Completing the square for H₅⁴⁺ as a piece of the body-centred cubic lattice

Nuclei 1–5, each of charge 1, are fixed at (0,0,1), (0,0,3), (1,1,0), (1,1,2) and (1,1,4), in units of 2.5/√3. An electron in ℝ³, at distances r₁, …, r₅ from them, has H = −½Δ − 1/r₁ − … − 1/r₅ in atomic units. We bound its ground energy E from below by an inequality that holds point by point.

Bounds are rounded outwards (lower ones down, upper ones up). Gaps, and the percentages of them closed, come from the printed numbers.

For any real vector field F, ‖∇ψ + Fψ‖² ≥ 0 shows that E is at least the infimum of W = V + ½div F − ½|F|², V being H's potential. With unit vectors uᵢ pointing away from the nuclei, div uᵢ = 2/rᵢ. So F = u₁ + u₂ + u₃ + u₄ + u₅ cancels V exactly, but reaches |F| = 5 far away and proves only E ≥ −12.5.

The point group C₂v makes the sites within {1,2} and {3,5} equivalent. The distances are
site | to 1 | to 2 | to 3 | to 4 | to 5
1 | 0 | 2.89 | 2.5 | 2.5 | 4.79
3 | 2.5 | 4.79 | 0 | 2.89 | 5.77
4 | 2.5 | 2.5 | 2.89 | 0 | 2.89

Keep those cusps but let F = Σ fᵢuᵢ weaken with tᵢ = rᵢ/(rᵢ + 2.5). Then V + ½div F = Σ [(fᵢ − Zᵢ)/rᵢ + ½uᵢ·∇fᵢ], Zᵢ being the charges. Tuning the coefficients, and then searching among round ones nearby, gives
f₁ = 1 − 2.5t₁ − 2.7t₁² + 2.2t₁t₂ + t₁t₃ + 0.9t₁t₄ + 0.9t₁t₅,
f₃ = 1 − 2.8t₃ − 4.2t₃² + 0.6t₃t₁ − 0.7t₃t₂ + 2.5t₃t₄ − 0.1t₃t₅,
f₄ = 1 − 0.8t₄ − 0.1t₄² + 1.8t₄(t₁+t₂) + 2t₄(t₃+t₅),
and the others by symmetry. Far away every t is 1, so Σ fᵢ = 2×0.8 + 2×(−3.7) + 7.7 = 1.9 and W = −1.805. At some nearer points, in floating point, with W from the two rounded columns before it:
point | all tᵢ | all fᵢ | V + ½div F | ½F² | W
centroid | 0.43 0.43 0.55 0.25 0.55 | 0.37 0.37 −1.49 1.72 −1.49 | −1.984 | 0.089 | −2.073
midway 1–4 | 0.33 0.49 0.49 0.33 0.60 | 0.67 0.15 −1.07 1.94 −1.69 | −2.022 | 0.024 | −2.046
midway 1–3 | 0.33 0.60 0.33 0.49 0.67 | 0.77 −0.18 −0.09 2.39 −1.90 | −1.850 | 0.188 | −2.038
midway 1–2 | 0.37 0.37 0.59 0.45 0.59 | 0.57 0.57 −1.48 2.27 −1.48 | −1.899 | 0.156 | −2.055
midway 3–4 | 0.45 0.59 0.37 0.37 0.63 | 0.48 −0.05 −0.33 2.11 −1.88 | −1.864 | 0.229 | −2.093
At a nucleus W stays finite, but can depend on the direction of approach: −2.06 ± 0.15 at 1, −2.11 ± 0.07 at 3 and −2.11 ± 0.07 at 4. The lowest value that a search finds is −2.233, at the distances 2.4, 2.4, 3.1, 1.0, 3.1 from the nuclei. Points prove nothing between them, so interval arithmetic covers space, up to symmetry, with about 200000 boxes, and proves W ≥ −2.24 in all of them and beyond. Hence E ≥ −2.24.

W is concave in the coefficients, so tuning them is a convex problem. The proved floors below come from unrounded coefficients, tuned with a penalty on their size and a margin far away to spare boxes; the last column is the optimum without those, on sample points and uncertified. If ten million boxes give no proof, the penalty is raised, and the table counts only the last try. Gaps are measured from the top of −2.1199 ≤ E ≤ −2.1159, which 14 Sturmian shells give in 2.7 s.
terms in fᵢ | coefficients | E ≥ | gap/(−E) | boxes | time | optimum
tᵢ | 3 | −3.3 | 56% | 2000 | 0.4 s | −3.26
up to tᵢ² | 6 | −2.95 | 39% | 60000 | 0.3 s | −2.93
up to tᵢ⁴ | 12 | −2.37 | 12% | 90000 | 0.5 s | −2.35
up to tᵢ², tᵢtⱼ | 16 | −2.171 | 2.6% | 1000000 | 8.0 s | −2.169
up to tᵢ³, tᵢtⱼ | 19 | −2.149 | 1.6% | 1000000 | 6.3 s | −2.146
up to tᵢ⁴, tᵢtⱼ, tᵢ²tⱼ, tᵢtⱼ² | 42 | −2.139 | 1.1% | 5000000 | 26 s | −2.131

From the optimum −2.93, two more powers of tᵢ close 71% of the gap, and the products tᵢtⱼ instead close 93%. Leaving out one product and its symmetric partners lowers the optimum −2.169 to −2.224 for t₁t₂ (2.89 apart), −2.215 for t₁t₄ (2.5 apart), −2.200 for t₁t₅ (4.79 apart), −2.189 for t₃t₄ (2.89 apart) and −2.186 for t₁t₃ (2.5 apart), but widens the fourth row's optimal gap by under a fifth for t₃t₅ (5.77 apart).